Two-sided bounds on the ionization energies of HON

HON lies in the yz plane, with z pointing from O to N and H on the +y side. It has O–H = 1.01 Å, O–N = 1.25 Å and ∠HON = 113°. Ĥ is the Coulomb Hamiltonian of 12 electrons (4 more are frozen) in 9 orbitals: 3a′² 4a′² 5a′² 1a″² 6a′² 7a′² of Hartree–Fock (RHF) in cc-pVDZ, and the 3 virtual combinations closest to the STO-3G space. Its rounded integrals define a finite-basis problem, not the continuum one. Energies are in eV, with totals counted from E(RHF) = −129.744 Eh. The Fock levels are 3a′ −41.57 (65% on O), 4a′ −26.85 (48% on O), 5a′ −20.02 (64% on O), 1a″ −16.93 (83% on O), 6a′ −16.77 (67% on N), 7a′ −10.12 (81% on N), 2a″ 4.94 (83% on N), 8a′ 12.14 (61% on H) and 9a′ 18.70 (56% on N). Percentages are uncertified weights of orbitals on atoms and, below, of vectors in excitations i → a of the RHF determinant (only the largest are listed).

ψ is the lowest of 1316 ¹A′ states (in Cs). Bound the vertical ionization energies I₁ ≤ I₂ ≤ …, counted within each symmetry, to ²A′ and ²A″ states of HON⁺ in the same orbitals, with trial spaces of up to n + 1 holes and n particles (1h, 2h1p, …) and sharp floors under higher levels. Bounds are rounded outwards. Widths are taken from the printed bounds; other table entries, intermediate steps and diagnostics use unrounded values.

As exceptions, the intervals for I + ε and comparisons between bounds come from the printed numbers. In the tables, the Ritz value θ₁ is an upper bound, and so is rounded up.

A converged Temple bound fixes ψ's energy at −2.8610. Counted from there, Ritz values θ_j are upper bounds on I_j. Let W be the Gram matrix of their residuals, with W₁₁ = σ₁². Let β_m be level m + 1, rounded down after an untimed diagonalization and proved by a Cholesky factorization, so that I_(m+1) ≥ β_m. If θ_m < β_m, the eigenvalues of the m×m matrix θ_j δ_jk − W_jk/√((β_m − θ_j)(β_m − θ_k)) are lower bounds on I₁ to I_m (Lehmann; Temple for m = 1).

²A′ has 3080 states, beginning with 84% 7a′ hole, 57% 6a′ hole, 61% 1a″ 7a′ → 2a″ and 47% 5a′ hole, and β₁ = 15.25, β₂ = 15.80 and β₃ = 17.57. The bare 7a′ hole has θ = 10.122 + 2.861, and 26% of its variance is from 2h1p terms; its largest part is 9.8% 1a″ 6a′ 7a′ → 2a″ 9a′. At 5h4p, θ₁ = 8.571, θ₂ = 15.257, W₁₁ = 0.4558, W₂₂ = 0.4949 and |W₁₂| = 0.03447. Temple gives I₁ ≥ 8.571 − 0.4558/(15.25 − 8.571) ≈ 8.50. For m = 2 the diagonal is 8.571 − 0.4558/7.229 = 8.51 and 15.257 − 0.4949/0.543 = 14.35, and the coupling 0.03447/√(7.229×0.543) = 0.0174, so I₁ ≥ 8.50 and I₂ ≥ 14.34.
space | size | ms | θ₁ | σ₁ | I₁ ≥ (m = 1) | I₁ ≥ (m = 2) | I₁ ≥ (m = 3) | I₂ without β₁
1h | 5 | 50 | 12.99 | 13.9 | −72.41 | – | – | ≤ 19.64
2h1p | 67 | 46 | 11.32 | 12.2 | −26.78 | – | – | ≤ 17.47
3h2p | 422 | 69 | 8.81 | 4.41 | 5.78 | −112 | −38.50 | [6.02, 15.63]
4h3p | 1322 | 580 | 8.68 | 3.15 | 7.15 | −0.30 | 7.49 | [11.64, 15.34]
5h4p | 2411 | 4100 | 8.571 | 0.675 | 8.502 | 8.507 | 8.520 | [15.03, 15.26]
6h5p | 2965 | 6400 | 8.5681 | 0.289 | 8.5555 | 8.5564 | 8.5587 | [15.227, 15.254]
At 5h4p, m = 3 is 1.4 times as tight as Temple. At 3h2p, m = 2 is 40 times looser than Temple.

²A″ has 2968 states, beginning with 90% 7a′² → 2a″, 49% 1a″ hole, 66% 6a′ 7a′ → 2a″ and 57% 6a′ 7a′ → 2a″, and β₁ = 15.97, β₂ = 16.14 and β₃ = 16.59. The bare 1a″ hole has θ = 16.932 + 2.861, and 38% of its variance is from 2h1p terms; its largest part is 7.5% 1a″ 6a′ → 9a′. At 4h3p, Temple gives I₁ ≥ 10.031 − 2.847²/(15.97 − 10.031) ≈ 8.66.
space | size | ms | θ₁ | σ₁ | I₁ ≥ (m = 1) | I₁ ≥ (m = 2) | I₁ ≥ (m = 3) | I₂ without β₁
1h | 1 | 8 | 19.80 | 13.5 | – | – | – | –
2h1p | 47 | 24 | 12.82 | 12.3 | −35.30 | – | – | ≤ 17.77
3h2p | 382 | 31 | 11.32 | 9.08 | −6.38 | – | – | ≤ 16.35
4h3p | 1282 | 290 | 10.04 | 2.85 | 8.66 | −140 | −13.12 | [8.71, 16.10]
5h4p | 2335 | 2700 | 9.97 | 1.53 | 9.57 | 7.79 | 9.56 | [12.86, 16.00]
6h5p | 2873 | 7800 | 9.9428 | 0.208 | 9.9355 | 9.9357 | 9.9362 | [15.82, 15.99]
At 4h3p, m = 2 is 110 times looser than Temple.

The best bounds, including those from β, compare with Koopmans' theorem (ε is the Fock level, as rounded) as follows, for the distinct tabulated levels enclosed to within 2 eV:
state | largest part | I | width/I | Koopmans' −ε | I + ε
1 ²A′ | 84% 7a′ hole | [8.5587, 8.5681] | 0.11% | 10.12 | [−1.5613, −1.5519]
1 ²A″ | 90% 7a′² → 2a″ | [9.9362, 9.9428] | 0.066% | – | –
2 ²A′ | 57% 6a′ hole | [15.25, 15.254] | 0.026% | 16.77 | [−1.520, −1.516]
2 ²A″ | 49% 1a″ hole | [15.97, 15.99] | 0.13% | – | –